How much charge puts KF²⁷⁺'s 2pπ level at −72?

An electron in ℝ³ has H = −½Δ − λ(19/r_A + 9/r_B) in atomic units, with A and B fixed 0.25 apart. 2pπ is the lowest level with axial angular momentum 1. We enclose the coupling λ at which its energy is −72.

Bounds are rounded outwards (lower ones down, upper ones up), and the denominator ⟨P·WP⟩ is rounded down. Gaps come from the printed bounds.

Put ξ = (r_A+r_B)/0.25, η = (r_B−r_A)/0.25 and ψ = (x+iy)e^(−1.5ξ)P(ξ,η), with AB along z. Times 2r_Ar_B, the equation becomes LP = λWP, with W = 7ξ + 2.5η ≥ 4.5 and
LP = −(ξ²−1)(P_ξξ − 3P_ξ) − 4ξ(P_ξ − 1.5P) − (1−η²)(P_ηη − 2.25P) + 4ηP_η.
L is symmetric for the weight [(ξ²−1)(1−η²)]e^(−3ξ), under which ξ and η are independent, with ⟨ξ⟩ = 7/4, ⟨ξ²⟩ = 10/3, ⟨ξ³⟩ = 251/36, ⟨ξ⁴⟩ = 145/9, ⟨η²⟩ = 1/5, ⟨η⁴⟩ = 3/35, ⟨η⁶⟩ = 1/21 and ⟨η⁸⟩ = 1/33.

λ is the lowest eigenvalue of this problem, and Temple's bound needs a floor ρ under the second. The values of 1/λ are the eigenvalues of the attraction relative to −½Δ + 72. For one charge Z they are (1/12)Z times 1/2 (once), 1/3, 1/4, …, from hydrogen's levels at m = 1. By Weyl's inequality, the sum's second is at most A's second plus B's first. So 1/λ₂ ≤ (19/12)(1/3) + (3/4)(1/2), and ρ = 72/65 will do. Adding the two top ones already gives λ ≥ 6/7.

L acts as
L(1) = 2.25 + 6ξ − 2.25η²,
L(η) = 6.25η + 6ξη − 2.25η³,
L(η²) = −2 + 12.25η² + 6ξη² − 2.25η⁴,
L(ξ) = −3 − 1.75ξ + 9ξ² − 2.25ξη²,
so P = 7 + ξ + 5η + 3η² has LP = 6.75 + 40.25ξ + 31.25η + 9ξ² + 30ξη + 21η² + 15.75ξη² − 11.25η³ − 6.75η⁴ and WP = 49ξ + 17.5η + 7ξ² + 37.5ξη + 12.5η² + 21ξη² + 7.5η³.
Then ⟨P·LP⟩/⟨P·WP⟩ ≈ 1194.58/1227.50, the mean, is between 0.9731 and 0.9732, so λ ≤ 0.9732. The residual f = LP − 0.97WP is
6.75 − 7.28ξ + 14.275η + 2.21ξ² − 6.375ξη + 8.875η² − 4.62ξη² − 18.525η³ − 6.75η⁴.
Averaged over η, f² is about 75.904 − 148.39ξ + 111.53ξ² − 36.262ξ³ + 4.8841ξ⁴, and its exact coefficients give ⟨f²⟩ ≤ 13.9. The variance is at most ⟨f²/W⟩/⟨P·WP⟩, and W ≥ 4.5 puts that under 13.9/(4.5×1227.50) ≤ 0.00252. Temple's bound, mean − variance/(ρ − mean), is λ ≥ 0.9731 − 0.00252/(72/65 − 0.9732) ≥ 0.954.

Goerisch's device recovers what W ≥ 4.5 wastes: for any polynomial w, ⟨f²/W⟩ ≤ 2⟨fw⟩ − ⟨Ww²⟩ + ⟨(f−Ww)²⟩/4.5. From 3.09 at w = 0, the best w of degrees (0,1) in ξ and η gives 1.84 (λ ≥ 0.9619), (1,2) gives 1.54 (λ ≥ 0.9637), (1,4) gives 1.07 (λ ≥ 0.9666), (2,6) gives 0.963 (λ ≥ 0.9672) and (4,8) gives 0.943 (λ ≥ 0.9673).

At w = 0, dropping any term but the 7 from 7 + ξ + 5η + 3η² leaves [0.758, 1.000] without 5η, [0.893, 0.978] without 3η² and [0.943, 0.974] without ξ.

Lehmann's method maximizes Temple's bound over all P of given degrees in ξ and η, still with ρ = 72/65. The small w has the same degrees as P, and the large w, which the gap refers to, one more in ξ and two more in η. Each row raises whichever degree turns out to help more.
degrees | λ ≥ (small w) | λ ≥ (large w) | λ ≤ | gap/λ | time
(0,0) | 0.709 | 0.880 | 1.005 | 13% | 2 ms
(0,1) | 0.885 | 0.937 | 0.979 | 4.3% | 3 ms
(0,2) | 0.945 | 0.961 | 0.974 | 1.3% | 4 ms
(1,2) | 0.9648 | 0.9685 | 0.9718 | 0.34% | 10 ms
(1,3) | 0.97008 | 0.97084 | 0.97145 | 0.063% | 20 ms
(2,3) | 0.97089 | 0.97118 | 0.97141 | 0.024% | 40 ms
(2,4) | 0.971288 | 0.971346 | 0.971394 | 0.0049% | 50 ms
(3,4) | 0.971366 | 0.971380 | 0.971392 | 0.0012% | 0.1 s
(3,5) | 0.9713789 | 0.9713855 | 0.9713914 | 0.00061% | 0.1 s

By scaling, charges 19 and 9 at the distance 0.25λ have the energy (−72)/λ². By the virial theorem, distance times energy falls as they part, so KF²⁷⁺ at 0.25 has 2pπ below (−72)/0.971392 ≤ −74.12.